Ten s and d bosons between the O(6) and SU(3) limits: the lowest L = 0 level

In the interacting boson model of a nucleus, ten bosons occupy one s and five d states. With n_d the number of d bosons, d̃_m = (−1)^m d_(−m) and T_k = [d† × d̃] coupled to rank k,
H = −Q·Q, Q = d†s + s†d̃ − 0.4 (√7/2) T₂,
in units of the quadrupole strength. Bound E, the lowest energy with angular momentum L = 0.

After allowing for any numerical error, bounds are rounded outwards (lower ones down, upper ones up), and gaps come from the printed numbers. In the pair matrices, diagonal elements are rounded down, and the others away from zero.

Q = 0.6 Q′ + 0.4 Q″ mixes generators of O(6) and SU(3), so Q·Q = 0.6 Q′·Q′ + 0.4 Q″·Q″ − 0.42 T₂·T₂. In the labels σ of O(6) and τ of O(5), Q′·Q′ = σ(σ + 4) − τ(τ + 3), while Q″·Q″ = C/2 − 3L(L + 1)/8 with the SU(3) Casimir C = λ² + μ² + λμ + 3λ + 3μ, and T₂·T₂ = [4n_d(n_d + 5) − 4τ(τ + 3) + L(L + 1)]/14. So at L = 0, H = f − 0.6 σ(σ + 4) − 0.2 C, with f = 0.6 n_d + 0.12 n_d² + 0.48 τ(τ + 3), and E is at least the sum of the parts' minima. This L allows τ = 0, 3, 6, 9 with n_d = τ, τ + 2, …, and f is least at n_d = 0, τ = 0. With σ ≤ 10 and C ≤ 20·23 (at λ = 20, μ = 0), E ≥ 0 − 84 − 92 ≥ −176.00. The first two parts both conserve τ, and together are tridiagonal in n_d, since σ(σ + 4) = 10·14 − P†P with P = d̃·d̃ − s². At τ = 0 the diagonal is (−30, −42.72, −44.88, −36.48, −17.52, 12) and the off-diagonal −0.6·(√900, √1568, √1620, √1056, √260), with no eigenvalue below −79.46. Next, τ = 3 has none below −69.53, τ = 6 none below −49.07 and τ = 9 none below −17.04. So E ≥ −79.46 − 92 ≥ −171.46.

H is also a sum over 45 pairs, once one-body terms are shared among 9 partners. On the pair states (s², d²) of spin 0, (sd, d²) of spin 2 and d² of spin 4, the pair Hamiltonian, rounded so that its lowest eigenvalues can only fall, is [−1.1112, −4.4722; −4.4722, −0.8445], [−2.6978, 1.4967; 1.4967, −0.1645] and −0.4445, with lowest eigenvalues ≥ −5.4521, −3.3919 and −0.4445. So E ≥ 45·(−5.4521) ≥ −245.35. Fixing ⟨L·L⟩ = 0 gives −177.11. That optimum is no state, since its unrounded moments give ⟨|d†s − s†d̃|²⟩ ≈ −105 and ⟨T₃·T₃⟩ ≈ −18.

Squares of one-body operators can't be negative, so they can be subtracted from H first, as can any multiple of L·L, which vanishes in this sector. The best choice, rounded, is O₁†·O₁ + 0.47 T₃·T₃ + 0.316 L·L, with O₁ = −0.17 d†s + 0.25 s†d̃ + 0.04 (√7/2) T₂. The pair matrices become [−1.1433, −4.2821; −4.2821, 3.6758], [−3.0963, 1.4907; 1.4907, 0.3986] and −3.6502, with lowest eigenvalues ≥ −3.6473, −3.6458 and −3.6502. So E ≥ 45·(−3.6502) ≥ −164.26. Unrounded, the bound is −164.11. Reoptimized, it falls to −164.38 without the squares of rank 2 and −164.77 without T₃·T₃, while any other one kind can be left out to these digits.

The lowest L = 0 states of the three symmetry limits, and diagonalization (203 states), give upper bounds. The relaxations' moments are uncertified.
source | bound on E | ⟨n_d⟩ | ⟨n_d²⟩ | ⟨Q·Q⟩
U(5) vibrator | ≤ −49.99 | 0 | 0 | 50.00
O(6) γ-soft rotor | ≤ −143.20 | 4.09 | 19.64 | 143.21
SU(3) rotor | ≤ −154.00 | 6.32 | 42.35 | 154.01
diagonalization | ≤ −161.32 | 5.00 | 27.83 | 161.32
with squares (30 ms) | ≥ −164.11 | 4.92 | 28.98 | 164.10
pairs and L·L (20 ms) | ≥ −177.11 | 4.61 | 46.08 | 177.10
So −164.11 ≤ E ≤ −161.32, with the lower bound from the unrounded squares, which aren't printed. Relative to the quadrupole energy 161.32, the gaps are 9.1% for the separate Casimirs, 6.3% for the tridiagonal bound, 9.8% for pairs with ⟨L·L⟩ fixed and 1.7% with squares.

Two lower bounds and the upper bound, for even L up to 8:
L | tridiagonal | with squares | E ≤
0 | −171.46 | −164.11 | −161.32
2 | −168.19 | −162.21 | −158.99
4 | −162.37 | −157.71 | −153.66
6 | −153.97 | −150.45 | −145.49
8 | −142.96 | −140.23 | −134.64
E(2) − E(0) lies between −0.89 and 5.12, so these bounds don't order the two.